Which operators carry a lower bound: 6 electrons in 5 orbitals of nitrosamine

Nitrosamine (H₂N₂O, SMILES NN=O, with its heavy atoms numbered from the left). It lies in the xy plane. Bond lengths in Å: N1–N2 1.31; N2–O 1.22. We keep 6 electrons in 5 localized RHF/6-31G* orbitals, and freeze the other 18. Filled in the mean field: 1 = sp(O), 2 = πz(N2–O), 3 = p(O). Empty: 4 = πz*(N1–N2–O), 5 = outer p(O). Outer orbitals lie beyond the valence shells.

Let a_p and b_p remove an up and a down electron from orbital p, and E_pq = a_p†a_q + b_p†b_q. Then H = Σ h_pq E_pq + ½ Σ (pq|rs) (E_pq E_rs − δ_qr E_ps) is defined by these rounded integrals, with h_pq = h_qp and (pq|rs) = (qp|rs) = (rs|pq). Any others are set to zero. That can drop small repulsion integrals, apart from their mean field, which we add to h. With that and the rounding, this H is only a model of the active space. Energies are in millihartree.
h11 = −4274, h22 = −3465, h33 = −3798, h44 = −2483, h55 = −2085, h13 = 3, h15 = 83, h24 = −687, h35 = 793
(11|11) = 865, (11|22) = 603, (11|33) = 732, (11|44) = 454, (11|55) = 615, (22|22) = 610, (22|33) = 601, (22|44) = 521, (22|55) = 513, (33|33) = 773, (33|44) = 466, (33|55) = 636, (44|44) = 573, (44|55) = 414, (55|55) = 568
(12|12) = 78, (13|13) = 123, (14|14) = 46, (15|15) = 40, (23|23) = 28, (24|24) = 151, (25|25) = 12, (34|34) = 12, (35|35) = 145, (45|45) = 6
(11|15) = −23, (11|24) = 190, (11|35) = −196, (22|15) = −14, (22|24) = 82, (22|35) = −124, (33|13) = −3, (33|15) = −17, (33|24) = 150, (33|35) = −198, (44|15) = −8, (44|24) = −46, (44|35) = −74, (55|13) = 17, (55|15) = −18, (55|24) = 112, (55|35) = −143
(12|14) = 58, (12|25) = −2, (12|45) = −2, (13|15) = −41, (14|25) = −2, (15|24) = −8, (15|35) = 15, (23|25) = −5, (23|34) = 17, (23|45) = −7, (24|35) = −75, (25|34) = −6, (25|45) = 7, (34|45) = −6

E₀ is the lowest energy of this finite-basis H for 6 electrons with total spin 0. ⟨H⟩ is linear in the moments γ_pq = ⟨E_pq⟩ and Γ(pq|rs) = ⟨E_pq E_rs⟩ − δ_qr γ_ps, the spin-free one- and two-electron reduced density matrices (RDMs). As H is real, we can take the state to be real, with γ_pq = γ_qp and Γ(pq|rs) = Γ(rs|pq) = Γ(qp|sr). Minimizing ⟨H⟩ over all values of the moments that meet a chosen set of necessary conditions is a semidefinite program, and gives a lower bound (the variational 2-RDM method, or bootstrap).

Our operators are the excitations E_pq, the triplet excitations M_pq = √6 b_p†a_q, the singlet pairs S_pq = b_q a_p + b_p a_q, the triplet pairs T_pq = √6 a_q a_p, the hole pairs S† and T†, and c_p = √2 a_p and c†. The square roots only clear fractions. Averaging a state over all directions of its spin leaves γ and Γ unchanged, so we always do so, for trial states too. Then γ and Γ determine the averages of our operators' products. Normal ordering gives
⟨E_pq†E_rs⟩ = δ_pr γ_qs + Γ(qp|rs)
⟨M_pq†M_rs⟩ = 3δ_pr γ_qs − Γ(qp|rs) − 2Γ(qs|rp)
⟨S_pq†S_rs⟩ = Γ(pr|qs) + Γ(ps|qr)
For holes, add 2δ_pq w_rs + 2δ_rs w_pq − δ_ps w_rq − δ_rq w_ps to each Γ(pq|rs), where w = δ − γ.

The N-representability conditions that we impose are:
- Sum rules, two for the number of electrons and one for the total spin: Σ γ_pp = 6, Σ_r Γ(pq|rr) = 5γ_pq and Σ_r Γ(pr|rq) = −γ_pq.
- Box bounds: 0 ≤ γ_pp ≤ 2, 0 ≤ Γ(pp|qq) ≤ 4, and any other γ is within ±1 and Γ within ±2.
- ⟨A†A⟩ ≥ 0 for each single operator A above.
- The square O†O has ⟨O†O⟩ ≥ 0 for every real combination O of the operators in a chosen basis, so that their moment matrix ⟨A†B⟩ is positive semidefinite. It has a block for each type of operator, and the constant 1 counts as type E. Complete blocks give the P (S, T), Q (S†, T†) and G (E, M) conditions.

This H is small enough to diagonalize, so we do that first. To make a trial state, we take the main kets of the exact lowest state, and optimize and round their amplitudes. This trial state, which we don't normalize, gives an upper bound. In its kets, pq creates the singlet pair a_p†b_q† + a_q†b_p†, and pp creates a_p†b_p†.
ψ = 200|11 22 33⟩ − 33|11 33 44⟩ − 10|11 22 55⟩ − 9|11 24 33⟩ + 6|11 24 35⟩ − 4|22 33 44⟩ + 2|11 35 44⟩ + 2|11 44 55⟩ − 2|22 33 55⟩ + |13 22 55⟩
Its energy is U ≈ −13582.751, and its correlation energy, counted from its first ket, is 43. The orbitals hold 2.00, 1.94, 1.99, 0.06 and 0.01 electrons. By the gap we mean U minus the lower bound, and by a gain or loss a rise or fall of the lower bound. We also use E₀ to judge our progress and decide when to stop.

We start with all 111 operators in the basis. The bound is then −13583.940, and the gap is 1.189. Adding the T1 and T2 conditions as well, ⟨O†O + OO†⟩ ≥ 0 for every cubic O, would leave 0.346. The question is which of our operators the bound needs, if we let the gap grow to a limit of about 6.4. Choices are made before rounding, and ties or very near ties are broken arbitrarily. Gains, losses and computed bounds follow from the rounded gaps, so a very small gain or loss shows as zero. Moments, matrix entries, weights and other diagnostics are each rounded from unrounded values, so they can disagree in the last digits, or show as zero when small. Numbers are computed in floating point unless they are called proved. Proved bounds are rounded outwards, and the windows between them come from the printed numbers, as do percentages. By the minimizer we mean the optimal moments, taken near their analytic centre if they aren't unique.

Leaving aside the smallest blocks:
block | operators | gap without it | gap with no other block
E | 26 | 55.8 | 40.4
M | 25 | 2.487 | 84.0
S | 15 | 1.622 | 1548
S† | 15 | 5.29 | 1176
T | 10 | 1.189 | 5279
T† | 10 | 1.288 | 5271

The dual solution is a certificate: it writes ⟨H⟩ as the bound plus nonnegative terms, such as weighted squares. A term's slack is its value in ψ, so the slacks add up to the gap and show where the bound, or ψ, falls short. In a tight certificate, an operator's square can therefore have a large weight only if the operator nearly annihilates ψ. A certificate's split into squares isn't unique, so squares that we quote in different places can come from different splits.

These are some of the certificate's main squares:
weight | operator | slack
673 | E35 + 0.13 E44 − 0.11 E24 + 0.1 E15 + … | 0.16
467 | S11† − 0.09 S13† + 0.07 S33† + 0.06 S24† + … | 0.04
398 | M55 + M33 + 0.7 M44 + 0.66 M22 + … | 0.04
225 | E24 + 0.54 E33 + 0.44 E55 − 1.03 + … | 0.26
114 | S55 + 0.07 S35 + 0.05 S33 + 0.05 S44 + … | 0.06
109 | S33† + 0.12 S13† − 0.11 S35† + 0.08 S22† + … | 0.04
68 | M24 − 0.38 M22 − 0.15 M42 + 0.12 M44 + … | 0.08
41 | E45 + 0.46 E32 + 0.44 E12 − 0.36 E23 + … | 0.28
37 | M35 + 0.22 M44 + 0.13 M22 + 0.09 M33 + … | 0.03
Since E35 puts an electron into the nearly full p(O), it nearly annihilates ψ, and its square averages to only 0.012 there.
Since S11† puts an electron into the nearly full sp(O), it nearly annihilates ψ, and its square averages to only 0.0019 there.
The sum M33 + M55 is √6 times the spin-lowering operator of p(O) and outer p(O) together, whose spins largely cancel: its square averages to 0.00014 in ψ, against 0.011 for M55 alone.

We first remove the whole of blocks T, c and c†, which leaves a gap of 1.189. We then try removing each operator in turn, and drop E11, M11, M12, M13, M14, M21, M23, M25, M32, M34, M41, M43, M45, M52, M54, S12, S14, S15, S23, S25, S34, S35, S45, S15†, S25†, S34†, T13†, T25† and T45†, which add little. That leaves a gap of 1.220. From here we remove one operator at a time. Removing an operator is like adding an infinite ε to its diagonal entry in the moment matrix. As ε grows, the bound falls at the rate Z, the operator's diagonal entry in the certificate's Gram matrix. But Z shrinks as other operators take over, at first over the range r = −Z/(dZ/dε). So Zr is a rough guide to the loss. It is usually too low, and far too low if the others can't take over fully. One extra solve gives Z and r for every operator, from the interior-point solver's Hessian on the central path at a barrier weight of gap/200. The first time, we try every removal by solving again. After that we try the four with the least Zr, five at random, and those that lost least when last tried. We take the one that loses least, and the tables show it with a random sample of the others that we tried.

Next we remove these, with the gap after each: E41 → 1.228; E52 → 1.240; E31 → 1.254; T23† → 1.269; T34† → 1.275; S24 → 1.298.

With 56 operators left, the gap is 1.298. We try 11 removals, and show 7.
operator | Z | r | Zr | loss
E13 | 40 | 0.00071 | 0.028 | 0.023
E43 | 0.025 | 0.89 | 0.022 | 0.030
E53 | 3.3 | 1.8 | 5.9 | 11.58
E54 | 2.5 | 0.030 | 0.075 | 0.734
S22† | 8.7 | 0.0018 | 0.016 | 2.03
S23† | 36 | 0.011 | 0.40 | 0.143
T15† | 5.4 | 0.0022 | 0.012 | 0.046
We remove E13, which moves an electron from p(O) to sp(O).
The new minimizer has Γ(13|53) = −0.010 (0.000 in ψ; coefficient 0 in ⟨H⟩). For A = E13, B = E35 and C = E24,
⟨A†A⟩ = γ33 + Γ(13|31) = 0.000
⟨A†B⟩ = Γ(13|53) = −0.010, ⟨B†B⟩ = γ55 + Γ(35|53) = 0.014
⟨A†C⟩ = Γ(13|42) = −0.001, ⟨B†C⟩ = Γ(24|53) = −0.026, ⟨C†C⟩ = γ44 + Γ(24|42) = 0.07
So O = A + 0.8B + 0.3C has ⟨O†O⟩ = −0.014, against 0.0032 in ψ.

With 55 operators left, the gap is 1.321. We try 11 removals, and show 9.
operator | Z | r | Zr | loss
E12 | 17 | 0.00071 | 0.012 | 8.04
E21 | 0.62 | 0.033 | 0.020 | 0.028
E25 | 59 | 0.0039 | 0.23 | 8.79
E43 | 0.027 | 0.90 | 0.024 | 0.035
M51 | 0.0046 | 3.0 | 0.014 | 0.018
S22 | 0.14 | 0.094 | 0.013 | 0.350
S44 | 4.0 | 0.0022 | 0.009 | 0.148
S13† | 73 | 0.00083 | 0.061 | 0.240
T35† | 11 | 0.0045 | 0.050 | 0.200
We remove M51, which moves an electron from sp(O) to outer p(O) and flips its spin.
The new minimizer has Γ(11|55) = 0.0188 (0.0174 in ψ) and Γ(14|45) = −0.0024 (0.0000 in ψ; coefficient 0 in ⟨H⟩). For A = M15, B = M44, C = M51 and D = M53,
⟨A†A⟩ = 3γ55 − 2Γ(11|55) − Γ(15|51) = 0.00115
⟨A†B⟩ = −2Γ(14|45) − Γ(15|44) = 0.0027, ⟨B†B⟩ = 3γ44 − 3Γ(44|44) = 0.022
⟨A†C⟩ = −3Γ(15|15) = 0.078, ⟨B†C⟩ = −2Γ(14|45) − Γ(15|44) = 0.00, ⟨C†C⟩ = 3γ11 − 2Γ(11|55) − Γ(15|51) = 5.97
⟨A†D⟩ = −3Γ(15|35) = 0.047, ⟨B†D⟩ = −2Γ(34|45) − Γ(35|44) = 0.00, ⟨C†D⟩ = 3γ13 − 2Γ(13|55) − Γ(15|53) = 0.00, ⟨D†D⟩ = 3γ33 − 2Γ(33|55) − Γ(35|53) = 5.96
So O = A − 0.1B − 0.01C − 0.01D has ⟨O†O⟩ = −0.00048, against 0.00040 in ψ.

With 54 operators left, the gap is 1.339. We try 17 removals, and show 9.
operator | Z | r | Zr | loss
E14 | 11 | 0.0024 | 0.026 | 0.055
E21 | 0.63 | 0.035 | 0.022 | 0.033
S13 | 0.038 | 1.5 | 0.057 | 0.096
S44 | 3.9 | 0.0023 | 0.009 | 0.152
S11† | 403 | 0.017 | 6.9 | 242.9
S12† | 161 | 0.0017 | 0.27 | 0.130
S14† | 48 | 0.0010 | 0.048 | 0.053
S22† | 8.6 | 0.0018 | 0.015 | 2.05
T15† | 13 | 0.0034 | 0.044 | 0.105
We remove E21, which moves an electron from sp(O) to πz(N2–O).
The new minimizer has Γ(12|45) = 0.004 (0.000 in ψ; coefficient −4 in ⟨H⟩, counting every term with this moment) and Γ(23|54) = 0.020 (0.012 in ψ; coefficient −14 in ⟨H⟩). For A = E12, B = E32, C = E54 and D = E21,
⟨A†A⟩ = γ22 + Γ(12|21) = 0.00130
⟨A†B⟩ = Γ(12|23) = 0.00002, ⟨B†B⟩ = γ22 + Γ(23|32) = 0.0086
⟨A†C⟩ = Γ(12|45) = 0.00444, ⟨B†C⟩ = Γ(23|54) = 0.0198, ⟨C†C⟩ = γ44 + Γ(45|54) = 0.0619
⟨A†D⟩ = Γ(12|12) = 0.0067, ⟨B†D⟩ = Γ(12|32) = −0.0004, ⟨C†D⟩ = Γ(12|54) = 0.0002, ⟨D†D⟩ = γ11 + Γ(12|21) = 0.063
So O = A + 0.5B − 0.2C − 0.1D has ⟨O†O⟩ = −0.00045, against 0.0023 in ψ.

Next we remove E43, which leaves a gap of 1.405.

With 52 operators left, the gap is 1.405. We try 14 removals, and show 7.
operator | Z | r | Zr | loss
E14 | 11 | 0.0027 | 0.030 | 0.051
E15 | 22 | 0.00093 | 0.020 | 0.721
E22 | 7.1 | 0.0061 | 0.043 | 6.73
M15 | 6.3 | 0.0041 | 0.026 | 0.142
S44 | 3.5 | 0.0025 | 0.009 | 0.145
T14† | 82 | 0.0010 | 0.082 | 0.120
T15† | 15 | 0.0030 | 0.045 | 0.112
We remove E14, which moves an electron from πz*(N1–N2–O) to sp(O).
The new minimizer has Γ(14|43) = −0.0022 (0.0000 in ψ; coefficient 0 in ⟨H⟩) and Γ(14|41) = −0.0634 (−0.0604 in ψ; coefficient 46 in ⟨H⟩). For A = E14, B = E25 and C = E34,
⟨A†A⟩ = γ44 + Γ(14|41) = 0.0012
⟨A†B⟩ = Γ(14|52) = 0.0014, ⟨B†B⟩ = γ55 + Γ(25|52) = 0.0012
⟨A†C⟩ = Γ(14|43) = −0.0022, ⟨B†C⟩ = Γ(25|43) = 0.0015, ⟨C†C⟩ = γ44 + Γ(34|43) = 0.0037
So O = A − 0.9B + 0.7C has ⟨O†O⟩ = −0.0035, against 0.0035 in ψ.

With 51 operators left, the gap is 1.456. We try 12 removals, and show 5.
operator | Z | r | Zr | loss
1 | 176 | 0.00017 | 0.030 | 0.084
E34 | 11 | 0.0063 | 0.069 | 0.295
S44 | 3.6 | 0.0025 | 0.009 | 0.104
S14† | 44 | 0.00073 | 0.032 | 0.032
T12† | 71 | 0.0013 | 0.092 | 0.128
We remove S14†, which puts a singlet pair into sp(O) and πz*(N1–N2–O). That makes M44 matter more: its loss rises from 2.16 to 3.52.
The new minimizer has Γ(13|42) = −0.10 (0.00 in ψ; coefficient 0 in ⟨H⟩). For A = S14† and B = S23†,
⟨A†A⟩ = 2 − γ11 − γ44 + Γ(11|44) + Γ(14|41) = 0
⟨A†B⟩ = Γ(12|43) + Γ(13|42) = −0.10, ⟨B†B⟩ = 2 − γ22 − γ33 + Γ(22|33) + Γ(23|32) = 0.00
So O = A + B has ⟨O†O⟩ = −0.20, against 0.002 in ψ.

With 50 operators left, the gap is 1.488. We try 12 removals, and show 6.
operator | Z | r | Zr | loss
E32 | 5.3 | 0.0040 | 0.021 | 0.074
M31 | 2.4 | 0.034 | 0.082 | 0.183
S22 | 0.12 | 0.14 | 0.017 | 0.470
S44 | 3.1 | 0.0030 | 0.009 | 0.112
S55 | 127 | 0.0065 | 0.83 | 0.865
S23† | 34 | 0.010 | 0.34 | 0.156
We remove E32, which moves an electron from πz(N2–O) to p(O).
The new minimizer has Γ(12|23) = 0.0094 (0.001 in ψ; coefficient 0 in ⟨H⟩), γ22 = 1.9371, Γ(12|21) = −1.936 and Γ(23|32) = −1.928. For O = E12 − 0.7 E32,
⟨O†O⟩ = [γ22 + Γ(12|21)] + 0.49[γ22 + Γ(23|32)] − 1.4Γ(12|23) = 0.0011 + 0.0045 − 0.0132 = −0.0076, against 0.0034 in ψ.

With 49 operators left, the gap is 1.562. We try 10 removals, and show 8.
operator | Z | r | Zr | loss
1 | 112 | 0.00019 | 0.021 | 0.076
E12 | 7.3 | 0.0013 | 0.009 | 23.99
E55 | 20 | 0.0020 | 0.040 | 0.101
M31 | 2.6 | 0.033 | 0.086 | 0.187
S13 | 0.041 | 1.5 | 0.062 | 0.095
S44 | 4.0 | 0.0025 | 0.010 | 0.058
S22† | 5.7 | 0.0032 | 0.018 | 163.4
T35† | 12 | 0.0053 | 0.064 | 0.238
We remove S44, which takes a singlet pair from πz*(N1–N2–O).
The new minimizer has Γ(25|25) = −0.032 (0.000 in ψ; coefficient 12 in ⟨H⟩), Γ(45|45) = −0.0019 (0.0004 in ψ; coefficient 6 in ⟨H⟩), Γ(22|22) = 1.93, Γ(23|23) = 0.01, Γ(24|24) = −0.325, Γ(33|33) = 1.99, Γ(34|34) = −0.024, Γ(35|35) = −0.106, Γ(44|44) = 0.057 and Γ(55|55) = 0.0067. For O = S55 + 0.9 S44 + 0.2 S22 + 0.06 S33,
⟨O†O⟩ = 2Γ(55|55) + 1.62Γ(44|44) + 0.08Γ(22|22) + 0.0072Γ(33|33) + 3.6Γ(45|45) + 0.8Γ(25|25) + 0.24Γ(35|35) + 0.72Γ(24|24) + 0.216Γ(34|34) + 0.048Γ(23|23) = 0.274 (diagonal) − 0.297 (cross terms) = −0.023, against 0.015 in ψ.

Next we remove these, with the gap after each: the constant → 1.701; S13 → 1.805.

With 46 operators left, the gap is 1.805. We try 12 removals, and show 9.
operator | Z | r | Zr | loss
E12 | 6.9 | 0.0017 | 0.012 | 23.99
E44 | 38 | 0.047 | 1.8 | 312
M15 | 5.3 | 0.0034 | 0.018 | 8.27
M31 | 3.5 | 0.034 | 0.12 | 0.228
S11 | 0.028 | 2.6 | 0.073 | 0.115
S33 | 0.36 | 1.4 | 0.50 | 0.738
S23† | 40 | 0.012 | 0.48 | 0.187
S55† | 0.48 | 2.2 | 1.1 | 2.14
T24† | 147 | 0.00014 | 0.021 | 8.05
We remove S11, which takes a singlet pair from sp(O).
The new minimizer has Γ(25|25) = −0.036 (0.00 in ψ; coefficient 12 in ⟨H⟩), Γ(15|15) = −0.034 (−0.019 in ψ; coefficient 40 in ⟨H⟩), Γ(35|35) = −0.1049 (−0.099 in ψ; coefficient 145 in ⟨H⟩), Γ(11|11) = 2.00, Γ(12|12) = 0.01, Γ(13|13) = 0.00, Γ(22|22) = 1.93, Γ(23|23) = 0.01, Γ(33|33) = 1.98 and Γ(55|55) = 0.00621. For O = S55 + 0.05 S33 + 0.02 S11 + 0.02 S22,
⟨O†O⟩ = 2Γ(55|55) + 0.005Γ(33|33) + 0.0008Γ(11|11) + 0.0008Γ(22|22) + 0.2Γ(35|35) + 0.08Γ(15|15) + 0.08Γ(25|25) + 0.004Γ(13|13) + 0.004Γ(23|23) + 0.0016Γ(12|12) = 0.02546 (diagonal) − 0.02652 (cross terms) = −0.00106, against 0.0023 in ψ.

With 45 operators left, the gap is 1.920. We try 12 removals, and show 7.
operator | Z | r | Zr | loss
E22 | 16 | 0.034 | 0.54 | 10.02
E23 | 4.5 | 0.026 | 0.12 | 0.170
E53 | 3.3 | 1.8 | 5.9 | 11.65
M15 | 4.8 | 0.0039 | 0.019 | 8.26
M31 | 3.5 | 0.034 | 0.12 | 0.226
S45† | 0.14 | 1.2 | 0.17 | 0.391
T24† | 150 | 0.00014 | 0.021 | 8.05
We remove E23, which moves an electron from p(O) to πz(N2–O). That makes M35 matter more: its loss rises from 6.03 to 28.3.
The new minimizer has Γ(23|54) = 0.026 (0.012 in ψ; coefficient −14 in ⟨H⟩), Γ(45|54) = −0.008 (−0.002 in ψ; coefficient 6 in ⟨H⟩), γ33 = 1.990, γ55 = 0.010 and Γ(23|32) = −1.933. For O = E45 − 0.4 E23,
⟨O†O⟩ = [γ55 + Γ(45|54)] + 0.16[γ33 + Γ(23|32)] − 0.8Γ(23|54) = 0.0020 + 0.0091 − 0.0208 = −0.0097, against 0.0062 in ψ.

Next we remove these, with the gap after each: M31 → 2.300; S12† → 2.517.

With 42 operators left, the gap is 2.517. We try 11 removals, and show 6.
operator | Z | r | Zr | loss
E12 | 67 | 0.0043 | 0.29 | 24.12
S22 | 0.047 | 6.3 | 0.30 | 0.287
S33 | 0.25 | 1.2 | 0.30 | 0.399
S22† | 11 | 0.0027 | 0.030 | 230.4
S23† | 50 | 0.014 | 0.70 | 0.318
T12† | 97 | 0.00081 | 0.079 | 2.14
We remove S22, which takes a singlet pair from πz(N2–O).
The new minimizer has Γ(25|25) = −0.070 (0.00 in ψ; coefficient 12 in ⟨H⟩), Γ(22|22) = 1.93, Γ(23|23) = 0.01, Γ(33|33) = 1.99, Γ(35|35) = −0.103 and Γ(55|55) = 0.0054. For O = S55 + 0.05 S33 + 0.04 S22,
⟨O†O⟩ = 2Γ(55|55) + 0.005Γ(33|33) + 0.0032Γ(22|22) + 0.2Γ(35|35) + 0.16Γ(25|25) + 0.008Γ(23|23) = 0.0108 + 0.0100 + 0.0062 − 0.0206 − 0.0112 + 0.0001 = −0.0047, against 0.0068 in ψ.

With 41 operators left, the gap is 2.804. We try 12 removals, and show 7.
operator | Z | r | Zr | loss
M35 | 119 | 0.010 | 1.2 | 93.4
S33 | 0.16 | 0.93 | 0.15 | 0.112
S23† | 53 | 0.010 | 0.53 | 0.28
S35† | 4.2 | 0.012 | 0.050 | 184.1
S45† | 0.18 | 1.1 | 0.20 | 0.28
T24† | 145 | 0.00020 | 0.029 | 8.07
T35† | 6.5 | 0.0029 | 0.019 | 1.10
We remove S33, which takes a singlet pair from p(O).
The new minimizer has Γ(55|55) = 0.0037 (0.0053 in ψ), Γ(33|33) = 1.99 and Γ(35|35) = −0.104. For O = S55 + 0.05 S33,
⟨O†O⟩ = 2Γ(55|55) + 0.005Γ(33|33) + 0.2Γ(35|35) = 0.0074 + 0.0100 − 0.0208 = −0.0034, against 0.00063 in ψ.

Next we remove S55, which leaves a gap of 2.916.

With 39 operators left, the gap is 2.916. We try 14 removals, and show 6.
operator | Z | r | Zr | loss
E34 | 6.3 | 0.012 | 0.076 | 0.54
E51 | 0.25 | 2.2 | 0.55 | 1.01
M53 | 0.49 | 4.3 | 2.1 | 2.08
S11† | 310 | 0.026 | 8.1 | 891
S23† | 60 | 0.0077 | 0.46 | 0.20
S24† | 11 | 0.010 | 0.11 | 300
We remove S23†, which puts a singlet pair into πz(N2–O) and p(O).
The new minimizer has Γ(25|34) = −0.01 (−0.06 in ψ; coefficient −12 in ⟨H⟩). For A = S23† and B = S45†,
⟨A†A⟩ = 2 − γ22 − γ33 + Γ(22|33) + Γ(23|32) = 0
⟨A†B⟩ = Γ(24|35) + Γ(25|34) = 0.118, ⟨B†B⟩ = 2 − γ44 − γ55 + Γ(44|55) + Γ(45|54) = 1.93
So O = A − 0.06B has ⟨O†O⟩ = −0.0072, against 0.0022 in ψ.

Next we remove S45†, which leaves a gap of 3.12.

With 37 operators left, the gap is 3.12. We try 11 removals, and show 8.
operator | Z | r | Zr | loss
E33 | 37 | 0.10 | 3.7 | 74.2
E34 | 5.9 | 0.015 | 0.089 | 0.57
E51 | 0.26 | 2.2 | 0.57 | 1.06
E54 | 3.3 | 0.10 | 0.33 | 5.53
M15 | 13 | 0.0041 | 0.053 | 87.6
S44† | 1.6 | 0.79 | 1.3 | 116.4
T12† | 112 | 0.00070 | 0.078 | 4.01
T24† | 143 | 0.00023 | 0.033 | 8.09
We remove E34, which moves an electron from πz*(N1–N2–O) to p(O).

With 36 operators left, the gap is 3.69. We try 13 removals, and show 8.
operator | Z | r | Zr | loss
E45 | 2.8 | 0.012 | 0.034 | 20.03
E51 | 0.26 | 2.2 | 0.57 | 1.05
E54 | 3.3 | 0.094 | 0.31 | 4.98
E55 | 37 | 0.018 | 0.67 | 2.56
S33† | 20 | 0.019 | 0.38 | 406
S44† | 1.6 | 0.84 | 1.3 | 139.8
T14† | 118 | 0.00082 | 0.10 | 4.81
T15† | 12 | 0.0018 | 0.022 | 9.01
We remove E51, which moves an electron from sp(O) to outer p(O).

Every removal that we try now would take the gap past our limit, so we stop. A check of all the removals shows that the cheapest, of E55, would raise it to 6.87. We end with these 35 operators, for which the bound is −13587.49 and the gap is 4.74:
Block E: E12, E15, E22, E24, E25, E33, E35, E42, E44, E45, E53, E54, E55
Block M: M15, M22, M24, M33, M35, M42, M44, M53, M55
Block S†: S11†, S13†, S22†, S24†, S33†, S35†, S44†, S55†
Block T†: T12†, T14†, T15†, T24†, T35†

Losses don't add. Two operators that can stand in for each other lose more together than the sum, and two that need each other lose less. We try a random 40 of the 359 pairs that share an orbital or a block. These are the three that lose most relative to the sum, the two that lose least, and three more at random:
A | B | without A | without B | without both
E35 | M35 | 289.5 | 113.6 | 511
E42 | E53 | 87.4 | 11.44 | 312
E44 | M44 | 422 | 249.5 | 1272
E53 | M53 | 11.44 | 3.51 | 25.8
E55 | M53 | 2.13 | 3.51 | 4.45
M53 | T15† | 3.51 | 8.01 | 11.51
S11† | S35† | 968 | 259.5 | 1063
S24† | T14† | 352 | 4.21 | 357

The sum-of-squares certificate for the conditions that we chose, rounded to rational numbers and verified in exact arithmetic, proves E₀ ≥ −13587.50. These are some of its main squares:
weight | operator | slack
655 | E35 + 0.14 E44 − 0.1 E24 − 0.1 E55 + … | 0.26
218 | E24 − 0.37 E44 + 0.31 E33 − 0.26 E22 + … | 0.29
195 | M35 − 0.31 M55 − 0.28 M33 − 0.1 M22 + … | 0.29
137 | M44 + 0.94 M55 + 0.84 M33 + 0.73 M22 + … | 0.10
44 | S22† + 0.38 S24† + 0.15 S44† + 0.1 S33† + … | 0.39
41 | E55 − 0.66 E44 + 0.64 E33 − 0.64 E22 + … | 0.12
The sum E22 + E44 counts the electrons in πz(N2–O) and πz*(N1–N2–O) together, and that number fluctuates much less than its parts: its variance is 0.0015 in ψ, against 0.11 for E44 alone.

With the trial state, we have proved −13587.50 ≤ E₀ ≤ −13582.75, a window of 4.75, or 11% of ψ's correlation energy. Our earlier diagonalization gave E₀ ≈ −13583.09, so the lower bound is off by 4.41 and the upper by 0.34.